15 + 3 unequal charges on the sphere S² with the Coulomb repulsion 1/r

18 classical particles lie on the unit sphere in ℝ³: 15 of kind A with charge q = 1 and 3 of kind B with charge q = 10. A pair at chord distance r has the energy qq′ times 1/r. Enclose the lowest total energy E₀.

Bounds are rounded outwards (lower ones down, upper ones up). Unless stated otherwise, gaps come from the printed bounds, and shares of the gap are rounded so that they add up.

With t = x·y = 1 − r²/2, two unit charges have f(t) = 1/(2 − 2t)^(1/2). The zonal polynomials of S² are P₁ = t, P₂ = (3t² − 1)/2, P₃ = (5t³ − 3t)/2, P₄ = (35t⁴ − 30t² + 3)/8, … By the addition theorem, Σ_ij z_i z_j P_k(t_ij) ≥ 0 for any weights z.

First take z = q. Then any h = Σ c_k P_k ≤ f with c₁, c₂, … ≥ 0 gives E₀ ≥ [2025c₀ − 315h(1)]/2, as Σq = 45 and Σq² = 315. That is the Delsarte–Yudin problem for M = 45/7 ≈ 6.429 equal particles. If their low multipoles vanished, a particle's partners would have Σ t^j = M⟨t^j⟩ − 1, with the uniform average ⟨t^j⟩, that is −1, 1.1429, −1, 0.2857, … The best h of degree m touches f at the nodes t of their Gauss or Radau rule, with weights w, and proves 157.5 Σ w f. The table uses the unrounded t and w.
m | t (w) | f(t) | lower bound
1 | −7/38 (5.43) | 0.6498 | 555.5
2 | −1 (1.14), 1/31 (4.29) | 0.5000, 0.7188 | 575.3
3 | −0.890 (1.42), 0.066 (4.01) | 0.5144, 0.7317 | 576.9

A single h touches f at the same t for all pairs, whatever their charges. Instead give pairs of the kinds a and b their own h_ab = c_ab + Σ G_k[a, b] P_k ≤ f. If the matrices G_k are positive semidefinite, each multipole term T_k = ½ Σ_ij q_i q_j G_k[a_i, a_j] P_k(t_ij) is nonnegative, and E is a constant plus Σ_pairs qq′(f − h_ab) + Σ T_k. A certificate of degree 4, checked in interval arithmetic, is
h_AA = 0.85142 + 0.6259 P₁ + 0.4349 P₂ + 0.2771 P₃ + 0.1166 P₄
h_AB = 0.79904 + 0.4452 P₁ + 0.1901 P₂ + 0.0488 P₃ − 0.0016 P₄
h_BB = 0.74209 + 0.3167 P₁ + 0.0831 P₂ + 0.0086 P₃ + 0.0001 P₄
The G_k pass an exact positivity test, with determinants 1.9×10⁻⁵, 2.2×10⁻⁶, 1.6×10⁻⁶, 9.1×10⁻⁶. The constant is qq′c_ab for each pair, less ½q² Σ_k G_k[a, a] for each particle:
E₀ ≥ 105 × 0.85142 + 450 × 0.79904 + 300 × 0.74209 − 7.5 × 1.4545 − 150 × 0.4085 = 599.41035.

Semidefinite programs give the best certificates. The middle columns are the dual optimum's nearest shell with at least 0.05 partners, as t (partners), and are uncertified.
degree | A around A | A around B | B around B | lower bound | seconds
1 | 0.104 (14) | −0.113 (15) | −0.383 (2) | 560.4 | 0.07
2 | 0.453 (11.18) | 0.128 (11.35) | −0.351 (2) | 585.7 | 0.1
4 | 0.715 (6.22) | 0.236 (10.18) | −0.372 (1.86) | 599.44 | 0.2
5 | 0.759 (4.47) | 0.309 (9.5) | −0.353 (1.23) | 602.44 | 0.2
7 | 0.801 (3.21) | 0.356 (8.67) | −0.5 (2) | 604.330 | 0.3
12 | 0.796 (3.16) | 0.383 (7.9) | −0.5 (2) | 604.622 | 0.7
20 | 0.796 (3.15) | 0.383 (7.9) | −0.5 (2) | 604.624 | 1.1

The best of 800 numerical descents (point group Cs) has its nearest pairs in these ranges (up to four in a row).
pairs | t (partners) | energy of all such pairs
A around A | 0.85 to 0.76 (3.07), 0.52 to 0.46 (0.8), 0.4 to 0.25 (2.13), 0.15 (0.13) | 91.200
A around B | 0.45 to 0.32 (7.33), 0.2 (0.67), −0.13 to −0.2 (3.33), −0.31 (0.67) | 339.313
B around B | −0.26 (0.67), −0.59 to −0.62 (1.33) | 174.501
So 604.624 ≤ E₀ ≤ 605.014. Relative to the correlation energy (the 250.0 saved over random positions), the gap is 11% with a single h of degree 3, and with matrices 18% at degree 1, 7.7% at 2, 2.2% at 4, 1.0% at 5, 0.27% at 7, 0.16% at 12 and 0.16% at 20.

From unrounded values, the last gap comes from f − h on AB pairs (23%), f − h on AA pairs (17%), T₄ (11%), f − h on BB pairs (8%) and other terms, each no larger (41% in all). In the degree-20 certificate, the top eigenvectors of G₁, G₂, …, times the charges, weight a B 6.62, 3.86, 1.37, −0.5, −1.4, −1.23, −0.11, 1.5 times as much as an A, against the charge ratio 10.